Five spin-polarized electrons on Haldane's sphere at 2l = 12 with V₁ and V₃ repulsion

N = 5 spin-polarized electrons share the 13 orbitals of one Landau level on a sphere, a finite shell with l = 6. That is the value 2l = 3 N − 3 of Laughlin's ν = 1/3 state. With n_m the number of pairs of angular momentum 2l − m (m odd), and Haldane's pseudopotentials V_m as coefficients,
H = n₁ + 0.25 n₃.
Bound the ground-state energy E.

Bounds are rounded outwards (lower ones down, upper ones up), and the certificate's constant down. Gaps come from the printed numbers.

The 6 numbers n_m ≥ 0 sum to 10. Spread evenly over the pair states they give 3.558, the mean energy of all 1,287 states. The occupations 1000011100001 of the L_z orbitals give E ≤ 2.211. An unrestricted determinant (0.1 s) gives E ≤ 1.974. The best vector in 73 occupation states (20 ms) gives E ≤ 1.271. Gaps to the best upper bound are given as shares of the 2.287 gained below that mean.

Minimizing ⟨H⟩ over mean n_m, under conditions that every state obeys, bounds E from below. The rank-k density multipole has the square G_k = 5 + 2 Σ R_k(m) n_m ≥ 0, where the 6j symbol in R_k(m) = 13(−1)^m{6 6 12−m; 6 6 k} makes it a polynomial in x = (12 − m)(13 − m)/84 − 1: R₁ = x, R₂ = (84 x² + x − 28)/55.
With G₁ alone, the minimum 0.514 has n₃ = 35/17 and n₅ = 135/17, where R₁ ≈ 0.071, −0.333 and G₁ = 0. Dually, with rounded multipliers, every V_m ≥ 0.2058 + 0.6176 R₁, and Σ R_k n_m ≥ −2.5, so E ≥ 10·0.2058 − 2.5·0.6176 ≥ 0.514.
With G₁ and G₂ alone, the minimum 1.006 has n₃ ≈ 4.02, n₅ ≈ 4.74 and n₁₁ ≈ 1.24, where R₂ ≈ −0.500, −0.345, 0.929 and G₁ = G₂ = 0. Dually, again with rounded multipliers, every V_m ≥ 0.3883 + 0.7650 R₁ + 0.3860 R₂, so E ≥ 10·0.3883 − 2.5·1.1510 ≥ 1.005.
Each row gives the bound, and the multipole that its minimum violates most, both from unrounded n_m.
conditions | E ≥ | gap | worst multipole | time
G_k, k ≤ 1 | 0.514 | 33% | G₂ = −2.5 | <1 ms
G_k, k ≤ 2 | 1.006 | 12% | all ≥ 0 | <1 ms

A rounded certificate for the full linear program subtracts
0.383 G₁ + 0.193 G₂
from H, leaving the constant −2.88000 and pair energies ≥ 0.38828. So E ≥ 10·0.38828 − 2.88000 ≥ 1.002. The best trial state's excess of 0.269 over that sits, by unrounded values, in G₂ (58%), n₇ (27%) and n₉ (13%), with the other 2% in smaller terms. The unrounded certificate, which isn't printed, proves the stronger 1.006.

For cubic O, O†O + OO† has no three-body part, so it constrains the n_m too. Its positivity for O = a†a†a† (T1: 13 blocks up to 2×2, 30 ms) gives 1.023 (gap 11%). Adding O = a†a†a (T2: 17 blocks up to 6×6, 70 ms) gives 1.216 (gap 2.4%). In all, 1.216 ≤ E ≤ 1.271, with the lower bound from the run with T2, whose own certificate isn't printed.

The mean n_m at each optimum, and the structure factor from all the unrounded n_m (uncertified):
m | x | spread evenly | linear program | + T1, T2 | best trial
1 | 0.57 | 2.95 | 0 | 0.00 | 0.02
3 | 0.07 | 2.44 | 4.02 | 4.86 | 5.00
5 | −0.33 | 1.92 | 4.74 | 2.73 | 2.33
7 | −0.64 | 1.41 | 0 | 0.96 | 1.16
9 | −0.86 | 0.90 | 0 | 0.80 | 0.93
11 | −0.98 | 0.38 | 1.24 | 0.66 | 0.56
G_k/5 for k = 1, …, 12, linear program: 0, 0, 1.12, 2.07, 0.39, 1.12, 0.86, 0.43, 0.08, 0.26, 1.11, 0.56.
+ T1, T2: 0.00, 0.13, 0.98, 1.77, 1.12, 0.81, 0.52, 0.37, 0.38, 0.55, 0.78, 0.60.
Best trial: 0.00, 0.16, 0.95, 1.71, 1.24, 0.76, 0.44, 0.36, 0.45, 0.60, 0.72, 0.61.

With the same H and other fluxes:
2l | E ≥ | E ≤
10 | 2.249 | 2.414
11 | 1.636 | 1.894
12 | 1.216 | 1.271
13 | 0.932 | 1.094
The cusp E(11) + E(13) − 2E(12) lies between 0.026 and 0.556, so it is positive.